Temple and Schur bounds for Fe₂Cr₂ as a square with coupled diagonals

Sites 1, 3 are Fe³⁺ (s = 5/2); sites 2, 4 are Cr³⁺ (s = 3/2). H = Σ J Sᵢ·Sⱼ over 6 bonds (model values, cm⁻¹):
J = 60 on 1–3
J = 12 on 1–2, 1–4
J = 10 on 3–4
J = 8 on 2–3
J = 4 on 2–4
Bound E(S), the lowest energy of total spin S, and find the ground state's spin.

Bounds are rounded outwards (lower ones down, upper ones up), and the squared elements w and the terms of Schur's sum are rounded up. Errors and differences come from the printed numbers.

With S(…) summing spins, H is H₀ = 60 S₁·S₃ + 4 S₂·S₄ + 10 S(1,3)·S(2,4) plus V = 2 S₁·S₂ + 2 S₁·S₄ − 2 S₂·S₃. If S(1,3) and S(2,4) have spins a and b, H₀ has Kambe's levels ε = 25 a(a+1) − 3 b(b+1) + 5 S(S+1) − 540. Piece by piece,
  2 S₁·S(2,4) ≥ −2×(5/2)×(3 + 1) = −20
  −2 S₂·S₃ ≥ −2×(3/2)×(5/2) = −7.5
So V ≥ −20 − 7.5 = −27.5.

By Weyl, a sector's nth level is at least its nth ε − 27.5; ρ is this bound for n = 2. Its first Kambe state has ⟨H⟩ = η ≥ E, where each bond of V adds J × projection factors × the dot product of the groups it joins. V's squared elements w to other states follow from 6j symbols, and only nonzero ones are listed. Temple gives E ≥ η − Σw/(ρ − η) if η < ρ. The Schur complement gives E ≥ L if L < ρ and Σ w/(ε − 27.5 − L) ≤ η − L.

S = 0, 4 multiplets: (a, b) = (0, 0) at ε = −540, (1, 1) at −496, (2, 2) at −408, (3, 3) at −276.
  η = −540 + 0 + 0 + 0 = −540, and ρ = −523.5.
  To (1, 1) at −496: w = (2 − 2 + 2)²×175/16 = 43.75
  Temple: E ≥ −540 − 43.75/16.5 ≥ −542.652.
  Schur: L = −542.325 works, as 43.75/18.825 ≤ 2.32404 ≤ 2.325.

S = 1, 10 multiplets: (a, b) = (0, 1) at ε = −536, (1, 2) at −498, (1, 1) at −486, (1, 0) at −480, …
  η = −536 + 0 + 0 + 0 = −536, and ρ = −525.5.
  To (1, 2) at −498: w = (2 − 2 + 2)²×35/6 < 23.334
  To (1, 1) at −486: w = (2 + 2 + 2)²×35/24 = 52.5
  To (1, 0) at −480: w = (2 − 2 + 2)²×175/48 < 14.584
  Temple: E ≥ −536 − 90.418/10.5 ≥ −544.612.
  Schur: L = −540.033 works, as 23.334/14.533 + 52.5/26.533 + 14.584/32.533 ≤ 1.60559 + 1.97867 + 0.44829 = 4.03255 ≤ 4.033.

S = 2, 14 multiplets: (a, b) = (0, 2) at ε = −528, (1, 3) at −496, (1, 2) at −478, (1, 1) at −466, …
  η = −528 + 0 + 0 + 0 = −528, and ρ = −523.5.
  To (1, 3) at −496: w = (2 − 2 + 2)²×49/16 = 12.25
  To (1, 2) at −478: w = (2 + 2 + 2)²×35/8 = 157.5
  To (1, 1) at −466: w = (2 − 2 + 2)²×7/2 = 14
  Temple: E ≥ −528 − 183.75/4.5 ≥ −568.834, worse than Weyl's −555.5.
  Schur: L = −534.799 works, as 12.25/11.299 + 157.5/29.299 + 14/41.299 ≤ 1.0842 + 5.3757 + 0.339 = 6.7989 ≤ 6.799.

S = 3, 15 multiplets: (a, b) = (0, 3) at ε = −516, (1, 3) at −466, (1, 2) at −448, (2, 3) at −366, …
  η = −516 + 0 + 0 + 0 = −516, and ρ = −493.5.
  To (1, 3) at −466: w = (2 + 2 + 2)²×35/4 = 315
  To (1, 2) at −448: w = (2 − 2 + 2)²×35/16 = 8.75
  Temple: E ≥ −516 − 323.75/22.5 ≥ −530.389.
  Schur: L = −525.897 works, as 315/32.397 + 8.75/50.397 ≤ 9.7232 + 0.1737 = 9.8969 ≤ 9.897.

Diagonalization certifies −540.99882 ≤ E(0) ≤ −540.99881. Errors from that upper end, relative to η − E ≈ −540 + 540.99881 = 0.99881, with Schur and Ritz keeping the lowest Kambe states exactly:
  Weyl: ≥ −567.5 (2653%)
  Temple: ≥ −542.652 (166%)
  1 state: ≥ −542.325 (133%), ≤ −540 (100%)
  2 states: ≥ −540.9999 (0.11%), ≤ −540.9944 (0.44%)
  3 states: ≥ −540.99882 (<0.01%), ≤ −540.99881 (<0.01%)
Second-order perturbation theory, −540 − 43.75/44 ≈ −540.9943, is too high by 0.45% of η − E.

For other spins Weyl gives E(4) ≥ −453.5 from (1, 3), E(5) ≥ −303.5 from (2, 3), E(6) ≥ −93.5 from (3, 3), and no less for the rest. So S = 0 is lowest, by between −540.033 + 540.99881 = 0.96581 and −536 + 540.99882 = 4.99882 cm⁻¹.